Raising a lower bound one operator at a time: 4 electrons in 4 orbitals of [H₃C···H···SH]⁻ with H1 2.37 Å from C and 1.33 Å from S

The reacting complex [H₃C···H···SH]⁻, with H1 2.37 Å from C and 1.33 Å from S, in a straight line. Bond lengths in Å: C–H5 1.08. We keep 4 electrons in 4 localized RHF/cc-pVDZ orbitals, and freeze the other 24. Filled in the mean field: 1 = σ(C–H5), 2 = sp(C). Empty: 3 = σ*(C–H5), 4 = σ*(H1–S).

Let a_p and b_p remove an up and a down electron from orbital p, and E_pq = a_p†a_q + b_p†b_q. Then H = Σ h_pq E_pq + ½ Σ (pq|rs) (E_pq E_rs − δ_qr E_ps) is defined by these rounded integrals, with h_pq = h_qp and (pq|rs) = (qp|rs) = (rs|pq). Any others are set to zero. That can drop small repulsion integrals, apart from their mean field, which we add to h. With that and the rounding, this H is only a model of the active space. Energies are in millihartree.
h11 = −1834, h22 = −1354, h33 = −1002, h44 = −292, h12 = −104, h13 = −147, h14 = 7, h23 = −54, h24 = 196, h34 = 14
(11|11) = 674, (11|22) = 404, (11|33) = 621, (11|44) = 196, (22|22) = 517, (22|33) = 427, (22|44) = 276, (33|33) = 626, (33|44) = 202, (44|44) = 525
(12|12) = 25, (13|13) = 148, (14|14) = 3, (23|23) = 26, (24|24) = 36, (34|34) = 3
(11|12) = 10, (11|13) = −9, (11|14) = 2, (11|23) = 30, (11|24) = −67, (11|34) = −3, (22|12) = 28, (22|13) = 87, (22|14) = −7, (22|23) = 7, (22|24) = −70, (33|12) = 8, (33|13) = 9, (33|14) = 2, (33|23) = 21, (33|24) = −74, (44|12) = 11, (44|13) = 24, (44|14) = −7, (44|24) = 51
(12|13) = 12, (12|14) = −8, (12|23) = 18, (12|24) = −4, (12|34) = −7, (13|14) = −2, (13|23) = −7, (13|24) = −24, (13|34) = 3, (14|23) = −6, (14|34) = 2, (23|24) = −2, (23|34) = −8

E₀ is the lowest energy of this finite-basis H for N↑ = 2 up and N↓ = 2 down electrons. Write u_p = a_p†a_p and d_p = b_p†b_p for the occupations. ⟨H⟩ is linear in the moments, the expectation values of normal-ordered products, which make up the reduced density matrices (RDMs). As H is real, we can take the state to be real, so that a product and its adjoint have the same moment. We also average every state over exchanging up and down, so that ⟨d1⟩ = ⟨u1⟩ and so on. Minimizing ⟨H⟩ over all values of the moments that meet a chosen set of necessary conditions is a semidefinite program, and gives a lower bound (the variational 2-RDM method, or bootstrap).

The N-representability conditions that we impose are:
- Sum rules: ⟨(N↑ − 2)X⟩ = ⟨(N↓ − 2)X⟩ = 0, where X is 1, a_p†a_q or b_p†b_q.
- Box bounds: a product of occupations has a moment between 0 and 1, and any other moment is within ±0.5.
- ⟨A†A⟩ ≥ 0 for each single operator A that is a product of one or two creators or annihilators.
- The square O†O has ⟨O†O⟩ ≥ 0 for every real combination O of the operators in a chosen basis, so that their moment matrix ⟨A†B⟩ is positive semidefinite. It has a block for each way of changing N↑ and N↓, up to exchanging them: a†a (with b†b and 1), a†b, aa, ba, a†a†, a†b†, a and a†. Complete blocks give the P (pair), Q (hole pair) and G (particle–hole) conditions.

This H is small enough to diagonalize, so we do that first. To make a trial state, we take the main kets of the exact lowest state, and optimize and round their amplitudes. This trial state, which we don't normalize, gives an upper bound. In its kets, pq creates the singlet pair a_p†b_q† + a_q†b_p†, and pp creates a_p†b_p†.
ψ = 500|11 22⟩ − 43|22 33⟩ − 14|11 44⟩ − 9|11 33⟩ + 8|13 24⟩ + 5|11 24⟩ − 4|12 33⟩ + 3|14 23⟩ − |13 44⟩ + |33 44⟩
Its energy is U ≈ −3634.531, and its correlation energy, counted from its first ket, is 15.5. The orbitals hold 1.98, 2.00, 0.02 and 0.00 electrons. By the gap we mean U minus the lower bound, and by a gain or loss a rise or fall of the lower bound. We also solve with complete blocks beforehand, and use that bound and E₀ to judge our progress and decide when to stop.

We start with the operators that act only within orbitals {1, 3} or {2, 4}:
Complete blocks: a, a†
Block a†a: 1, u1, a1†a3, u2, a2†a4, a3†a1, u3, a4†a2, u4, d1, b1†b3, d2, b2†b4, b3†b1, d3, b4†b2, d4
Block a†b: a1†b1, a1†b3, a2†b2, a2†b4, a3†b1, a3†b3, a4†b2, a4†b4
Block aa: a3a1, a4a2
Block ba: b1a1, b3a1, b2a2, b4a2, b1a3, b3a3, b2a4, b4a4
Block a†a†: a1†a3†, a2†a4†
Block a†b†: a1†b1†, a1†b3†, a2†b2†, a2†b4†, a3†b1†, a3†b3†, a4†b2†, a4†b4†
The bound is then −3984.

At each step we look for single operators or small groups that would rule out the current minimizer, and shortlist them, mainly by cheap estimates that use ψ. We try each candidate by solving again, and keep the one that raises the bound most per operator. Those that we show or work through are picked afterwards: the winner, and a sample that favours large gains and violations. Choices are made before rounding, and ties or very near ties are broken arbitrarily. Gains, losses and computed bounds follow from the rounded gaps, so a very small gain or loss shows as zero. Moments, matrix entries, weights and other diagnostics are each rounded from unrounded values, so they can disagree in the last digits, or show as zero when small. Numbers are computed in floating point unless they are called proved. Proved bounds are rounded outwards, and the windows between them come from the printed numbers, as do percentages. By the minimizer we mean the optimal moments, taken near their analytic centre if they aren't unique.

The dual solution is a certificate: it writes ⟨H⟩ as the bound plus nonnegative terms, such as weighted squares. A term's slack is its value in ψ, so the slacks add up to the gap and show where the bound, or ψ, falls short. In a tight certificate, an operator's square can therefore have a large weight only if the operator nearly annihilates ψ. A certificate's split into squares isn't unique, so squares that we quote in different places can come from different splits. In tables, O combines the new operators, and perhaps some already in the basis, so that its square has a negative average at the minimizer.

Step 1. The gap is 349. We try 52 candidates, and show 8.
Terms with most slack, taking at most one from each block: 77(0.5 − ⟨d4a2†a3⟩) has 39; 68(0.5 + ⟨d2a1†a2⟩) has 34; 60(0.5 − ⟨u4a2†a3⟩) has 30.
The off-diagonal moments that lower the minimizer's energy most, relative to ψ, are ⟨d1a2†a3⟩ = −0.5 (0.00 in ψ; coefficient 120 in ⟨H⟩, counting every term with this moment), ⟨d2a1†a2⟩ = −0.5 (0.00 in ψ; coefficient 112 in ⟨H⟩), ⟨d3a2†a3⟩ = −0.5 (0.00 in ψ; coefficient 84 in ⟨H⟩) and ⟨u1a2†a3⟩ = −0.5 (0.00 in ψ; coefficient 72 in ⟨H⟩).
add | O | ⟨O†O⟩ | in ψ | gain
a2†a1 | a2†a1 − 0.7 u4 − 0.7 b2†b4 | −1.4 | <0.01 | 147
a2†a3 | a2†a3 − 0.7 b1†b3 − 0.7 b2†b4 | −1.4 | <0.01 | 172
a4†a1 | a4†a1 + d1 − d2 + d3 | −2.0 | 1.0 | 46
b1†b2 | b1†b2 − 0.7 a2†a4 − 0.7 d4 | −1.4 | 0.01 | 151
b2†b3 | b2†b3 − 0.7 a1†a3 − 0.7 a2†a4 | −1.4 | <0.01 | 172
a1†b2 | a1†b2 + a3†b3 | −1.0 | 0.01 | 137
b1a2 | b3a1 − b4a2 + 0.7 b1a2 | −0.91 | 0.49 | 98
a1†a2† | a1†a2† + a1†a3† | −1.0 | <0.01 | 40
We keep a2†a3, which moves an electron from σ*(C–H5) to sp(C). Since a2†a3 puts an electron into the nearly full sp(C), it nearly annihilates ψ, and its square averages to only 0.0005 there. The new certificate has a2†a3 in the square of a2†a3 + 0.32 d1 + 0.27 u3 − 0.56 + …, with weight 190, and its cross terms with a2†a3 supply all of the coefficient 120 of ⟨d1a2†a3⟩ in ⟨H⟩.

Step 2. The gap is 176.7. We try 51 candidates, and show 9.
Terms with most slack: 68(0.5 + ⟨d2a1†a2⟩) has 34; 48(0.5 + ⟨a1†b2†b1a3⟩) has 24; 48(0.5 + ⟨a1†b1†b3a2⟩) has 24.
(a) The minimizer has ⟨d2a1†a2⟩ = −0.5 (0.00 in ψ; coefficient 112 in ⟨H⟩), ⟨d1a1†a2⟩ = 0.5 (0.00 in ψ; coefficient 40 in ⟨H⟩), ⟨u1⟩ = 0.99, ⟨u2⟩ = 0.99 and ⟨u1u2⟩ = 0.99. For O = a2†a1 − 0.7 d1 + 0.7 d2,
⟨O†O⟩ = [⟨u1⟩ − ⟨u1u2⟩] + 0.49⟨u1⟩ + 0.49⟨u2⟩ − 1.4⟨d1a1†a2⟩ + 1.4⟨d2a1†a2⟩ − 0.98⟨u1u2⟩ = 0.00 + 0.49 + 0.49 − 0.70 − 0.70 − 0.97 = −1.39, against 0.01 in ψ.
Adding a2†a1 would constrain ⟨d2a1†a2⟩, ⟨a1†b2†b1a3⟩, ⟨a1†b1†b3a2⟩, ⟨a1†b4†b2a2⟩ and 4 more, whose box-bound terms have slack 34 + 24 + 24 + 8 + 18 = 108. It gains 111.2.
(b) For O = b2†b1 − 0.7 u1 + 0.7 u2,
⟨O†O⟩ = [⟨u1⟩ − ⟨u1u2⟩] + 0.49⟨u1⟩ + 0.49⟨u2⟩ − 1.4⟨d1a1†a2⟩ + 1.4⟨d2a1†a2⟩ − 0.98⟨u1u2⟩ = 0.00 + 0.49 + 0.49 − 0.70 − 0.70 − 0.97 = −1.39, against 0.01 in ψ.
Adding b2†b1 would constrain ⟨d2a1†a2⟩, ⟨a1†b2†b1a3⟩, ⟨a1†b1†b3a2⟩, ⟨a1†b4†b2a2⟩ and 4 more, whose box-bound terms have slack 34 + 24 + 24 + 8 + 18 = 108. It gains 111.4.
Gains from other candidates: a1†a2 → 110.8; b1†b2 → 110.7; b1†b2, b2†b1 and b4†b1 → 153.2; a2a1 → 4.0; a2†b1† → 86.3; a2†b3† → 29.9; a4†b1† → 43.3.
We keep b2†b1, which moves an electron from σ(C–H5) to sp(C). Since b2†b1 puts an electron into the nearly full sp(C), it nearly annihilates ψ, and its square averages to only 0.0016 there. The new certificate has b2†b1 in the square of b2†b1 + 0.92 b1†b3 + 0.52 a2†a3 + 0.12 u2 + …, with weight 284, and its cross terms with b2†b1 supply 68 of the coefficient 112 of ⟨d2a1†a2⟩ in ⟨H⟩.

Step 3. The gap is 65.3. We try 47 candidates, and show 10.
Terms with most slack: 20(0.5 − ⟨d2a1†a4⟩) has 10; 20(0.5 − ⟨d4a1†a4⟩) has 10.
(a) The minimizer has ⟨d4a1†a4⟩ = 0.5 (0.00 in ψ; coefficient −28 in ⟨H⟩), ⟨u4⟩ = 0.00 and ⟨u1u4⟩ = 0.00. For O = a1†a4 − d4,
⟨O†O⟩ = [⟨u4⟩ − ⟨u1u4⟩] + ⟨u4⟩ − 2⟨d4a1†a4⟩ = 0.00 + 0.00 − 1.00 = −1.00, against less than 0.01 in ψ.
Adding a1†a4 would constrain ⟨d2a1†a4⟩, ⟨d4a1†a4⟩, ⟨d1a1†a4⟩, ⟨d3a1†a4⟩ and 2 more, whose box-bound terms have slack 10 + 10 + 8 + 8 + 8 = 44. It gains 44.2.
(b) The minimizer has ⟨d3a1†a4⟩ = −0.5 (0.00 in ψ; coefficient 8 in ⟨H⟩), ⟨u1⟩ = 0.99, ⟨u3⟩ = 0.01 and ⟨u3u4⟩ = 0.00. For O = d3 − d4 + 0.7 a4†a1,
⟨O†O⟩ = ⟨u3⟩ + ⟨u4⟩ + 0.49[⟨u1⟩ − ⟨u1u4⟩] − 2⟨u3u4⟩ + 1.4⟨d3a1†a4⟩ − 1.4⟨d4a1†a4⟩ = 0.01 + 0.00 + 0.49 + 0.00 − 0.70 − 0.70 = −0.90, against 0.49 in ψ.
Adding a4†a1 would constrain ⟨d2a1†a4⟩, ⟨d4a1†a4⟩, ⟨d1a1†a4⟩, ⟨d3a1†a4⟩ and 2 more, whose box-bound terms have slack 10 + 10 + 8 + 8 + 8 = 44. It gains 41.0.
(c) For O = u4 − b1†b4,
⟨O†O⟩ = ⟨u4⟩ + [⟨u4⟩ − ⟨u1u4⟩] − 2⟨d4a1†a4⟩ = 0.00 + 0.00 − 1.00 = −1.00, against less than 0.01 in ψ.
Adding b1†b4 would constrain ⟨d2a1†a4⟩, ⟨d4a1†a4⟩, ⟨d1a1†a4⟩, ⟨d3a1†a4⟩ and 2 more, whose box-bound terms have slack 10 + 10 + 8 + 8 + 8 = 44. It gains 43.9.
Gains from other candidates: b4†b1 → 41.0; a1†b4 → 33.8; b2a1 → 16.6; b1a4 → 33.2; b3a4 → 25.4; a2†b1† → 18.1; a4†b1† → 33.5.
We keep a1†a4, which moves an electron from σ*(H1–S) to σ(C–H5).

Step 4. The gap is 21.08. We try 47 candidates, and show 8.
Slack in each block or other part of the certificate, leaving out any that rounds to zero: box bounds 18.0, a†a 2.0, a†b 0.4, ba 0.3, a†b† 0.4.
(a) The minimizer has ⟨a1†b3†b4a3⟩ = −0.5 (0.00 in ψ; coefficient 12 in ⟨H⟩), ⟨u3⟩ = 0.01, ⟨u1u3⟩ = 0.00 and ⟨u3u4⟩ = 0.00. For O = a4†a3 + b1†b3,
⟨O†O⟩ = [⟨u3⟩ − ⟨u3u4⟩] + [⟨u3⟩ − ⟨u1u3⟩] + 2⟨a1†b3†b4a3⟩ = 0.01 + 0.01 − 1.00 = −0.98, against 0.02 in ψ.
Adding a4†a3 would constrain ⟨a1†b4†b3a3⟩, ⟨a1†b3†b4a3⟩ and ⟨d1a3†a4⟩, whose box-bound terms have slack 6.0 + 6.0 + 6.0 = 18.0. It gains 18.25.
(b) The minimizer has ⟨d1a3†a4⟩ = 0.5 (0.00 in ψ; coefficient −12 in ⟨H⟩), ⟨u1⟩ = 0.99, ⟨u4⟩ = 0.00, ⟨u1d3⟩ = 0.00, ⟨u1d4⟩ = 0.00 and ⟨a3†a4⟩ = 0.00. For O = a3†b1† − a4†b1†,
⟨O†O⟩ = [1 − ⟨u1⟩ − ⟨u3⟩ + ⟨u1d3⟩] + [1 − ⟨u1⟩ − ⟨u4⟩ + ⟨u1d4⟩] − 2[⟨d1a3†a4⟩ − ⟨a3†a4⟩] = 0.00 + 0.01 − 1.00 = −0.99, against 0.01 in ψ.
Adding a4†b1† would constrain ⟨a1†b4†b3a3⟩ and ⟨d1a3†a4⟩, whose box-bound terms have slack 6.0 + 6.0 = 12.0. It gains 11.87.
(c) The minimizer has ⟨a1†b4†b3a3⟩ = −0.5 (0.00 in ψ; coefficient 12 in ⟨H⟩). For O = a1†a3 + b3†b4,
⟨O†O⟩ = [⟨u3⟩ − ⟨u1u3⟩] + [⟨u4⟩ − ⟨u3u4⟩] + 2⟨a1†b4†b3a3⟩ = 0.01 + 0.00 − 1.00 = −0.99, against 0.01 in ψ.
Adding b3†b4 would constrain ⟨a1†b4†b3a3⟩, ⟨a1†b3†b4a3⟩ and ⟨d1a3†a4⟩, whose box-bound terms have slack 6.0 + 6.0 + 6.0 = 18.0. It gains 17.95.
Gains from other candidates: a3†a4 → 18.02; a1†b4 → 12.02; a3†b4 → 5.97; b4a1 → 11.97; b3a4 → 5.99.
We keep a4†a3, which moves an electron from σ*(C–H5) to σ*(H1–S).

If a square averages to −v at the minimizer, forcing it up to zero should raise the bound by about kv²/2, where k is its stiffness. A new operator often gains more than that, since it allows other squares too. One extra solve gives the stiffness of every square: 1/k = gᵀ(∇²Φ)⁻¹g, where g is the gradient of that average with respect to the independent moments, and Φ = −μ Σ log det is the interior-point solver's barrier, summed over the blocks and scalar inequalities, at the central path's point with μ = gap/200. These estimates can be a poor guide, so we leave them out at steps where box bounds account for much of the gap, and out of a step's table, or its set of worked examples, if that has an estimate far above the gap.

Step 5. The gap is 2.830. We try 51 candidates, and show 7.
Off the diagonal, the energy is lowered most by ⟨d2a2†a4⟩ = 0.017 (0.010 in ψ; coefficient −280 in ⟨H⟩), ⟨a1†b2†b4a3⟩ = 0.034 (0.016 in ψ; coefficient −96 in ⟨H⟩) and ⟨d1a2†a4⟩ = 0.015 (0.010 in ψ; coefficient −268 in ⟨H⟩).
The minimizer has ⟨a1†b2†b3a3⟩ = 0.042 (0.008 in ψ; coefficient −28 in ⟨H⟩) and ⟨a1†b2†b4a3⟩ = 0.034 (0.016 in ψ; coefficient −96 in ⟨H⟩). For A = b1†b3, B = a3†a1, C = a3†a2 and D = a4†a2,
⟨A†A⟩ = ⟨u3⟩ − ⟨u1u3⟩ = 0.0088
⟨A†B⟩ = ⟨a1†b1†b3a3⟩ = −0.0861, ⟨B†B⟩ = ⟨u1⟩ − ⟨u1u3⟩ = 0.99
⟨A†C⟩ = ⟨a1†b2†b3a3⟩ = 0.042, ⟨B†C⟩ = ⟨a1†a2⟩ − ⟨u3a1†a2⟩ = 0.00, ⟨C†C⟩ = ⟨u2⟩ − ⟨u2u3⟩ = 0.99
⟨A†D⟩ = ⟨a1†b2†b4a3⟩ = 0.034, ⟨B†D⟩ = −⟨a1†a4†a3a2⟩ = 0.00, ⟨C†D⟩ = −⟨u2a3†a4⟩ = 0.00, ⟨D†D⟩ = ⟨u2⟩ − ⟨u2u4⟩ = 1.00
So O = A + 0.1B − 0.04C − 0.03D has ⟨O†O⟩ = −0.0014, against 0.0015 in ψ.
Adding a3†a2 would give the enlarged matrix the lowest eigenvalue −0.0019, whose eigenvector's square has stiffness 150000, which suggests a gain of 0.27. It gains 0.798.
Other candidates:
add | lowest eigenvector of the enlarged matrix | eigenvalue −v | eigenvector's square in ψ | k | kv²/2 | gain
a1†a2 | 0.5 a1†a2 + 0.4 b1†b3 − 0.4 b2†b1 + 0.3 u2 + … | −0.0036 | 0.0019 | 8800 | 0.057 | 0.787
a4†a1 | 0.5 u4 − 0.4 u1 + 0.4 b2†b4 − 0.03 a4†a1 + … | −0.00078 | 0.0016 | 44000 | 0.013 | 0.078
b3†b2 | 0.6 a1†a3 − 0.6 a2†a3 + 0.3 a1†a4 − 0.07 b3†b2 + … | −0.0041 | 0.0027 | 49000 | 0.41 | 0.828
b3†b4 | 0.7 b3†b4 + 0.6 a2†a4 + 0.3 a1†a3 + 0.04 a2†a3 + … | −0.026 | 0.0016 | 130 | 0.044 | 0.230
a2†b3 | 0.7 a2†b3 − 0.7 a4†b4 − 0.09 a1†b1 + 0.03 a2†b4 + … | −0.023 | 0.0013 | 150 | 0.040 | 0.113
a4a1, a3a2, a4a3 | 0.6 a3a1 + 0.5 a4a1 − 0.5 a3a2 − 0.3 a4a3 + … | −0.0016 | 0.0010 | 250000 | 0.32 | 0.484
We keep b3†b2, which moves an electron from sp(C) to σ*(C–H5).

Step 6. The gap is 2.002. We try 46 candidates, and show 9.
Slack by part: a†a 1.60, a†b 0.09, aa 0.01, ba 0.16, a†b† 0.14.
Terms with most slack: the square of b2†b1 + 0.66 b1†b3 + 0.33 d1 − 0.66 + … with weight 265 has 0.6; the square of b3a3 + 0.66 b4a4 + 0.09 b1a1 + 0.08 b3a1 + … with weight 170 has 0.13.
(a) The minimizer has ⟨a1†b2†b1a3⟩ = −0.007 (0.000 in ψ; coefficient 48 in ⟨H⟩). For A = b1†b3, B = a1†a2 and C = a3†a1,
⟨A†A⟩ = ⟨u3⟩ − ⟨u1u3⟩ = 0.0085
⟨A†B⟩ = ⟨a1†b2†b1a3⟩ = −0.0067, ⟨B†B⟩ = ⟨u2⟩ − ⟨u1u2⟩ = 0.007
⟨A†C⟩ = ⟨a1†b1†b3a3⟩ = −0.085, ⟨B†C⟩ = 0, ⟨C†C⟩ = ⟨u1⟩ − ⟨u1u3⟩ = 0.99
So O = A + 0.7B + 0.1C has ⟨O†O⟩ = −0.0046, against 0.0044 in ψ.
Adding a1†a2 would give eigenvalue −0.0050 and stiffness 15000, so we expect 0.19. It gains 0.612.
(b) The minimizer has ⟨d1a3†a4⟩ = −0.0030 (0.0000 in ψ; coefficient −12 in ⟨H⟩) and ⟨a1†b1†b4a3⟩ = 0.020 (0.000 in ψ; coefficient −8 in ⟨H⟩). For A = a1†b3, B = a1†b4 and C = a3†b1,
⟨A†A⟩ = ⟨u3⟩ − ⟨u1d3⟩ = 0.0081
⟨A†B⟩ = ⟨a3†a4⟩ − ⟨d1a3†a4⟩ = 0.0017, ⟨B†B⟩ = ⟨u4⟩ − ⟨u1d4⟩ = 0.0009
⟨A†C⟩ = −⟨a1†b1†b3a3⟩ = 0.085, ⟨B†C⟩ = −⟨a1†b1†b4a3⟩ = −0.020, ⟨C†C⟩ = ⟨u1⟩ − ⟨u1d3⟩ = 0.99
So O = A − B − 0.1C has ⟨O†O⟩ = −0.0055, against 0.00030 in ψ.
Adding a1†b4 would give eigenvalue −0.0031 and stiffness 23000, so we expect 0.11. It gains 0.159.
Gains from other candidates: a3†a4 → 0.168; b3†b4 → 0.161; a3†b2 → 0.025; a4a1 and a3a2 → 0.367; b1a2 → 0.186; a1†a4† and a2†a3† → 0.367; a1†b4† → 0.054.
We keep a1†a2, which moves an electron from sp(C) to σ(C–H5). The new certificate has a1†a2 in the square of u1 + 0.98 b2†b1 − 0.54 a1†a2 − 1.78 + …, with weight 160.

Step 7. The gap is 1.390. We try 45 candidates, and show 10.
Terms with most slack: the square of b2†b1 + 0.71 u1 + 0.68 u3 − 1.28 + … with weight 193 has 0.50.
(a) The minimizer has ⟨a2†b4†b3a4⟩ = −0.017 (0.000 in ψ; coefficient 0 in ⟨H⟩), ⟨u4⟩ = 0.002, ⟨u2u4⟩ = 0 and ⟨u3u4⟩ = 0.001. For O = a3†a4 + b2†b4,
⟨O†O⟩ = [⟨u4⟩ − ⟨u3u4⟩] + [⟨u4⟩ − ⟨u2u4⟩] + 2⟨a2†b4†b3a4⟩ = 0.001 + 0.002 − 0.034 = −0.031, against 0.0024 in ψ.
Adding a3†a4 would give eigenvalue −0.020 and stiffness 130, so we expect 0.026. It gains 0.299.
(b) For O = a2†a4 + b3†b4,
⟨O†O⟩ = [⟨u4⟩ − ⟨u2u4⟩] + [⟨u4⟩ − ⟨u3u4⟩] + 2⟨a2†b4†b3a4⟩ = 0.002 + 0.001 − 0.034 = −0.031, against 0.0024 in ψ.
Adding b3†b4 would give eigenvalue −0.020 and stiffness 130, so we expect 0.026. It gains 0.259.
(c) The minimizer has ⟨a1†b2†b4a4⟩ = 0.0172 (0.000 in ψ; coefficient 0 in ⟨H⟩), ⟨a2†b2†b4a4⟩ = −0.0355 (−0.028 in ψ; coefficient 72 in ⟨H⟩), ⟨d4a2†a4⟩ = −0.00068 (−0.0003 in ψ; coefficient 204 in ⟨H⟩), ⟨u1d2⟩ = 0.99, ⟨u2d2⟩ = 1.00, ⟨u2d4⟩ = 0.0007, ⟨u4d4⟩ = 0.00130, ⟨d2a1†a2⟩ = 0.00, ⟨d2a1†a4⟩ = 0.011 and ⟨d2a2†a4⟩ = 0.015. For O = b4a4 + 0.4 b4a2 + 0.03 b2a2 − 0.02 b1a2,
⟨O†O⟩ = ⟨u4d4⟩ + 0.16⟨u2d4⟩ + 0.0009⟨u2d2⟩ + 0.0004⟨u1d2⟩ + 0.8⟨d4a2†a4⟩ + 0.06⟨a2†b2†b4a4⟩ − 0.04⟨a1†b2†b4a4⟩ + 0.024⟨d2a2†a4⟩ − 0.016⟨d2a1†a4⟩ − 0.0012⟨d2a1†a2⟩ = 0.00271 (diagonal) − 0.00318 (cross terms) = −0.00047, against 0.00046 in ψ.
Adding b1a2 would give eigenvalue −0.00057 and stiffness 360000, so we expect 0.058. It gains 0.099.
Gains from other candidates: b4†b1 → 0.184; a1†b4 → 0.029; a4†b1 → 0.023; b4a3 → 0.033; b1a4 → 0.082; b3a4 → 0.033; a1†a4† and a2†a3† → 0.143.
We keep a3†a4, which moves an electron from σ*(H1–S) to σ*(C–H5).

Step 8. The gap is 1.091. We try 44 candidates, and show 9.
add | eigenvector | −v | in ψ | k | kv²/2 | gain
a3†a2 | 0.6 b1†b3 + 0.5 a3†a4 − 0.5 a1†a4 − 0.02 a3†a2 + … | −0.00036 | 0.00042 | 360000 | 0.023 | 0.044
b1†b2 | 0.7 a3†a4 − 0.3 a1†a2 − 0.3 b1†b2 − 0.2 d2 + … | −0.00056 | 0.00087 | 510000 | 0.080 | 0.146
b1†b2, b3†b4 | 0.6 b3†b4 + 0.5 a3†a4 − 0.4 a1†a2 − 0.3 b1†b2 + … | −0.0017 | 0.00082 | 54000 | 0.078 | 0.243
b3†b4 | 0.6 b3†b4 + 0.5 a3†a4 − 0.4 a1†a2 + 0.3 b2†b1 + … | −0.00081 | 0.0010 | 98000 | 0.032 | 0.077
b4†b3 | 0.8 b2†b1 − 0.3 a1†a2 − 0.3 b4†b3 − 0.3 d2 + … | −0.00065 | 0.00081 | 740000 | 0.16 | 0.165
a4†b1 | 0.7 a1†b3 + 0.6 a2†b4 − 0.2 a4†b4 + 0.019 a4†b1 + … | −0.00034 | 0.00046 | 470000 | 0.027 | 0.029
b2a3 | 0.6 b2a4 − 0.6 b1a3 − 0.3 b3a3 + 0.2 b2a3 + … | −0.00017 | 0.00042 | 670000 | 0.010 | 0.018
a3†b4† | 0.9 a1†b1† − 0.4 a3†b1† + 0.2 a2†b2† − 0.014 a3†b4† + … | −0.00021 | 0.00026 | 1400000 | 0.031 | 0.049
a4†b1† | 0.6 a3†b1† − 0.6 a4†b2† − 0.4 a1†b1† − 0.2 a4†b1† + … | −0.00027 | 0.00035 | 540000 | 0.020 | 0.032
We keep b4†b3, which moves an electron from σ*(C–H5) to σ*(H1–S).

Step 9. The gap is 0.926. We try 43 candidates.
Terms with most slack: the square of u1 + u3 + 0.66 b2†b1 − 1.71 + … with weight 230 has 0.32.
As a check, we then solve for each operator not yet in block a†a, with these gains: a2†a1 → 0.039; a3†a2 → 0.058; a4†a1 → 0.071; b1†b2 → 0.122; b1†b4 → 0.060; b2†b3 → 0.053; b3†b4 → 0.070; b4†b1 → 0.111.
And for each not yet in block a†b: a1†b2 → 0.004; a1†b4 → 0.018; a2†b1 → 0.014; a2†b3 → 0.003; a3†b2 → 0.030; a3†b4 → 0.006; a4†b1 → 0.028; a4†b3 → 0.003.
And for each not yet in block aa: a2a1 → 0.014; a4a1 → 0.004; a3a2 → 0.025; a4a3 → 0.000.
And for each not yet in block ba: b2a1 → 0.072; b4a1 → 0.022; b1a2 → 0.072; b3a2 → 0.012; b2a3 → 0.012; b4a3 → 0.016; b1a4 → 0.022; b3a4 → 0.016.
And for each not yet in block a†a†: a1†a2† → 0.000; a1†a4† → 0.025; a2†a3† → 0.004; a3†a4† → 0.014.
And for each not yet in block a†b†: a1†b2† → 0.025; a1†b4† → 0.019; a2†b1† → 0.025; a2†b3† → 0.007; a3†b2† → 0.007; a3†b4† → 0.055; a4†b1† → 0.019; a4†b3† → 0.055.
The best of these is also the best of our candidates. We keep b1†b2, which moves an electron from sp(C) to σ(C–H5).

Step 10. The gap is 0.804. We try 42 candidates, and show 6.
add | eigenvector | −v | in ψ | k | kv²/2 | gain
b1†b4 | 0.6 b1†b4 + 0.5 a1†a4 − 0.4 a2†a3 − 0.2 a1†a3 + … | −0.00035 | 0.00016 | 170000 | 0.010 | 0.037
b3†b4 | 0.6 b3†b4 + 0.4 a3†a4 − 0.3 a1†a2 + 0.3 b2†b1 + … | −0.00049 | 0.00057 | 360000 | 0.043 | 0.089
b4†b1 | 0.5 b2†b1 − 0.5 a2†a3 − 0.4 a1†a3 + 0.021 b4†b1 + … | −0.00034 | 0.00056 | 990000 | 0.057 | 0.080
a3†b2 | 0.9 a1†b3 + 0.2 a2†b2 − 0.2 a4†b4 + 0.01 a3†b2 + … | −0.000089 | 0.00016 | 2900000 | 0.011 | 0.018
b1a4 | 0.7 b4a4 − 0.5 b3a3 + 0.3 b1a3 − 0.1 b1a4 + … | −0.000030 | 0.00015 | 1300000 | 0.001 | 0.003
a1†b4† | 0.6 a1†b3† − 0.5 a2†b4† − 0.5 a1†b1† − 0.1 a1†b4† + … | −0.00013 | 0.00026 | 920000 | 0.008 | 0.015
We keep b3†b4, which moves an electron from σ*(H1–S) to σ*(C–H5).

Step 11. The gap is 0.715. We try 41 candidates, and show 9.
Slack by part: a†a 0.54, a†b 0.06, ba 0.10, a†b† 0.02.
add | eigenvector | −v | in ψ | k | kv²/2 | gain
a4†a1 | 0.8 a2†a3 − 0.4 b1†b3 + 0.2 b2†b1 + 0.016 a4†a1 + … | −0.00024 | 0.00019 | 1600000 | 0.046 | 0.059
b1†b4 | 0.6 b1†b4 + 0.6 a1†a4 − 0.3 a2†a3 + 0.2 a3†a4 + … | −0.00031 | 0.00014 | 270000 | 0.013 | 0.020
b2†b3 | 0.6 b2†b3 − 0.5 a1†a4 + 0.5 a2†a3 + 0.2 b1†b3 + … | −0.00026 | 0.00011 | 430000 | 0.015 | 0.023
b4†b1 | 0.5 a2†a3 + 0.5 a1†a3 − 0.4 b2†b1 − 0.016 b4†b1 + … | −0.00021 | 0.00041 | 1800000 | 0.040 | 0.061
a2†b3, a4†b1 | 0.7 a1†b3 + 0.6 a2†b3 + 0.4 a3†b3 + 0.2 a1†b1 + … | −0.00030 | 0.00012 | 160000 | 0.007 | 0.012
b1a2 | 0.9 b3a3 + 0.3 b4a2 + 0.3 b4a4 − 0.012 b1a2 + … | −0.00015 | 0.00013 | 3200000 | 0.036 | 0.045
b3a2 | 0.7 b4a2 − 0.6 b3a1 − 0.2 b3a3 + 0.1 b3a2 + … | −0.00011 | 0.00034 | 1100000 | 0.007 | 0.017
a1†a4† | 0.8 a1†a3† − 0.6 a2†a4† − 0.1 a1†a4† | −0.00010 | 0.000082 | 3100000 | 0.016 | 0.025
a3†a4† | a1†a3† − 0.3 a2†a4† − 0.005 a3†a4† | −0.000024 | 0.000033 | 6800000 | 0.002 | 0.005
We keep b4†b1, which moves an electron from σ(C–H5) to σ*(H1–S).

With 11 operators added, the bound is −3635.185 and the gap is 0.654. We stop here, because little is left to gain in this way.

To judge what completing one block would gain, we can add up kv²/2 over the negative eigenvectors that it would have at the last minimizer:
block | lowest eigenvalue | Σ kv²/2 | gain
a†a | −0.00044 | 0.062 | 0.122
a†b | −0.00051 | 0.023 | 0.044
aa | −0.000060 | 0.008 | 0.016
ba | −0.00056 | 0.031 | 0.108
a†a† | −0.000060 | 0.008 | 0.016
a†b† | −0.00034 | 0.010 | 0.040
Completing every block, which gives all of P, Q and G, would leave a gap of 0.375. Adding the T1 and T2 conditions as well, ⟨O†O + OO†⟩ ≥ 0 for every cubic O, would leave 0.043.

The sum-of-squares certificate for the conditions that we chose, rounded to rational numbers and verified in exact arithmetic, proves E₀ ≥ −3635.185. These are some of its main squares:
weight | operator | slack
1025 | a1†a3 + 0.27 b1†b3 + 0.16 u3 − 0.17 + … | 0.10
372 | d3 + 0.95 d1 − 0.41 a2†a4 − 1.25 + … | 0.21
236 | b3a3 − 0.14 b4a2 − 0.14 b2a4 + 0.11 b3a1 + … | 0.05
214 | a2†b2† + 0.45 a1†b1† − 0.16 a2†b4† − 0.16 a4†b2† + … | 0.01
146 | a1†b1† + 0.09 a3†b3† − 0.06 a3†b1† + … | 0.003
96 | a2†a4 + 0.64 u1 + 0.63 u3 + 0.6 b2†b1 + … | 0.06
To see why d1 and the constant go together, note that d1|11 22⟩ = |11 22⟩. So this ket of ψ is annihilated by d1 − 1. Its square averages to 0.008 in ψ, against 1.0 for d1 alone.
Note that a1†b1†|22 33⟩ = a3†b3†|11 22⟩. These kets have amplitudes −43 and 500 in ψ, so they cancel in a1†b1† + 0.086 a3†b3†. Its square averages to 0.000002 in ψ, against 0.0073 for a1†b1† alone.

With the trial state, we have proved −3635.185 ≤ E₀ ≤ −3634.530, a window of 0.655, or 4.2% of ψ's correlation energy. Our earlier diagonalization gave E₀ ≈ −3634.574, so the lower bound is off by 0.611 and the upper by 0.044.